Frustrating spins 1 and 5/2 on an 8-site fragment of the face-centred cubic lattice

Sites 1…6 have spin s = 1; sites 7, 8 have spin s = 5/2. H = Σ J Sᵢ·Sⱼ over 14 bonds:
J = 4 on 6–7, 6–8
J = 1 on 1–3, 2–3, 3–4, 3–5, 3–6
J = x on 1–2, 1–4, 2–5, 4–5, 4–6, 5–6, 7–8
As x rises from 0, bound the first point x* at which the ground state's total spin changes.

Bounds are rounded outwards (lower ones down, upper ones up), and the intercepts and slopes of the states' lines are rounded up. Percentages come from the printed bounds.

Write H = A + xB. For x ≤ 0, Lieb–Mattis applies to the sublattices {1,2,4,5,6} and {3,7,8}, of spins 5×1 = 5 and 1 + 2×5/2 = 6, so S = 1. Let E be the lowest energy with S = 1, and F that of the other 11 sectors. Certified diagonalization (0.4 s) gives, at x = 0:
S | multiplets | energy ≥ | slope ⟨B⟩ ≤
0 | 140 | −25.809 | 7.177
1 | 386 | −29.808 | 12.176
2 | 545 | −29.726 | 11.960
3 | 595 | −29.601 | 11.631
4 | 547 | −29.428 | 11.182
The 7 sectors left out have energy ≥ −29.200.

Split B into solvable pieces, with S(…) summing spins:
  0.5 S₁·S(2,4) ≥ −0.5×1×(2 + 1) = −1.5; likewise S₂·S(1,5)
  0.5 S(4,5,6)² ≥ 0
  0.5 S₁·S₄ ≥ −0.5×1×(1 + 1) = −1; likewise S₂·S₅
  S₇·S₈ ≥ −(5/2)×(5/2 + 1) = −8.75
Pairs in several pieces get their full J: 2×0.5 = 1 on 1–2, 1–4 (and pairs equivalent by symmetry). Subtract the squares' s(s+1) terms, 1.5×2 = 3. So B ≥ −2×1.5 − 2×1 − 8.75 − 3 = −16.75. By Weyl, F ≥ −29.726 − 16.75x while E's state at x = 0 gives E ≤ −29.807 + 12.176x, so x* ≥ 0.081/28.926 ≥ 0.00280.

E and F are concave, so they lie above their chords and below their states' lines ⟨A⟩ + x⟨B⟩. The spin holds while one of E's lines is under F's chords, and has changed once one of F's lines is under E's chords. A coarse scan first finds the spin changed at x = 0.5, so start there.
x = 0.5: E ≥ −23.725 with line −29.8 + 12.153x, and F ≥ −25.706 (S = 4) with line −26.432 + 1.453x.
  −29.807 + 12.176x minus F's chord is −0.081 at 0 and 1.987 at 0.5, so x* ≥ 0.5×0.081/2.068 ≥ 0.019.
  −26.432 + 1.453x minus E's chord is 3.376 at 0 and −1.9805 at 0.5, so x* ≤ 0.5×3.376/5.3565 ≤ 0.32.
x = 0.2: E ≥ −27.373 with line −29.806 + 12.169x, and F ≥ −27.345 (S = 2) with line −29.708 + 11.821x.
  [0, 0.2] is safe: at worst, at 0.2, −27.372 < −27.345.
  −29.806 + 12.169x minus F's chord is −0.0272 at 0.2 and 1.9845 at 0.5, so x* ≥ 0.2 + 0.3×0.0272/2.0117 ≥ 0.204.
  −29.708 + 11.821x minus E's chord is 0.0292 at 0.2 and −0.0725 at 0.5, so x* ≤ 0.2 + 0.3×0.0292/0.1017 ≤ 0.287.
x = 0.35: E ≥ −25.548 with line −29.804 + 12.162x, and F ≥ −26.26 (S = 3) with line −27.644 + 3.957x.
  −29.806 + 12.169x minus F's chord is −0.0272 at 0.2 and 0.71315 at 0.35, so x* ≥ 0.2 + 0.15×0.0272/0.74035 ≥ 0.205.
  −27.644 + 3.957x minus E's chord is 0.5204 at 0.2 and −0.71105 at 0.35, so x* ≤ 0.2 + 0.15×0.5204/1.23145 ≤ 0.264.
x = 0.25: E ≥ −26.765 with line −29.805 + 12.167x, and F ≥ −26.862 (S = 2) with line −28.746 + 7.54x.
  −29.806 + 12.169x minus F's chord is −0.0272 at 0.2 and 0.09825 at 0.25, so x* ≥ 0.2 + 0.05×0.0272/0.12545 ≥ 0.210.
  −28.746 + 7.54x minus E's chord is 0.135 at 0.2 and −0.096 at 0.25, so x* ≤ 0.2 + 0.05×0.135/0.231 ≤ 0.230.
x = 0.22: E ≥ −27.1293 with line −29.8061 + 12.1677x, and F ≥ −27.1081 (S = 2) with line −29.7009 + 11.7858x.
  [0.2, 0.22] is safe: at worst, at 0.22, −27.129 < −27.109.
  −29.8061 + 12.1677x minus F's chord is −0.021106 at 0.22 and 0.097825 at 0.25, so x* ≥ 0.22 + 0.03×0.021106/0.118931 ≥ 0.2253.
  −28.746 + 7.54x minus E's chord is 0.0421 at 0.22 and −0.096 at 0.25, so x* ≤ 0.22 + 0.03×0.0421/0.1381 ≤ 0.2292.
x = 0.23: E ≥ −27.0077 with line −29.806 + 12.1673x, and F ≥ −27.0126 (S = 2) with line −28.7468 + 7.5405x.
  −29.8061 + 12.1677x minus F's chord is −0.021106 at 0.22 and 0.005071 at 0.23, so x* ≥ 0.22 + 0.01×0.021106/0.026177 ≥ 0.2280.
  −28.7468 + 7.5405x minus E's chord is 0.04141 at 0.22 and −0.004785 at 0.23, so x* ≤ 0.22 + 0.01×0.04141/0.046195 ≤ 0.2290.
x = 0.2285: E ≥ −27.0259 with line −29.8061 + 12.1674x, and F ≥ −27.0239 (S = 2) with line −28.7468 + 7.5406x.
  [0.22, 0.2285] is safe: at worst, at 0.2285, −27.025 < −27.024.
  −29.8061 + 12.1674x minus F's chord is −0.0019491 at 0.2285 and 0.005002 at 0.23, so x* ≥ 0.2285 + 0.0015×0.0019491/0.0069511 ≥ 0.2289.

So 0.2289 ≤ x* ≤ 0.2290. The width is 0.044% of the lower end, and Weyl's bound reached 1.2% of that end. To first order in x, S = 2 would cross at (−29.726 + 29.808)/(12.176 − 11.96) ≈ 0.380. Classical spins start to cant near 0.217. Further diagonalization finds a ground state with S = 2 at x = 0.23; S = 4 at x = 0.5; S = 3 at x = 1; S = 2 at x = 1.5 and 2; S = 1 at x = 3, 5 and 10.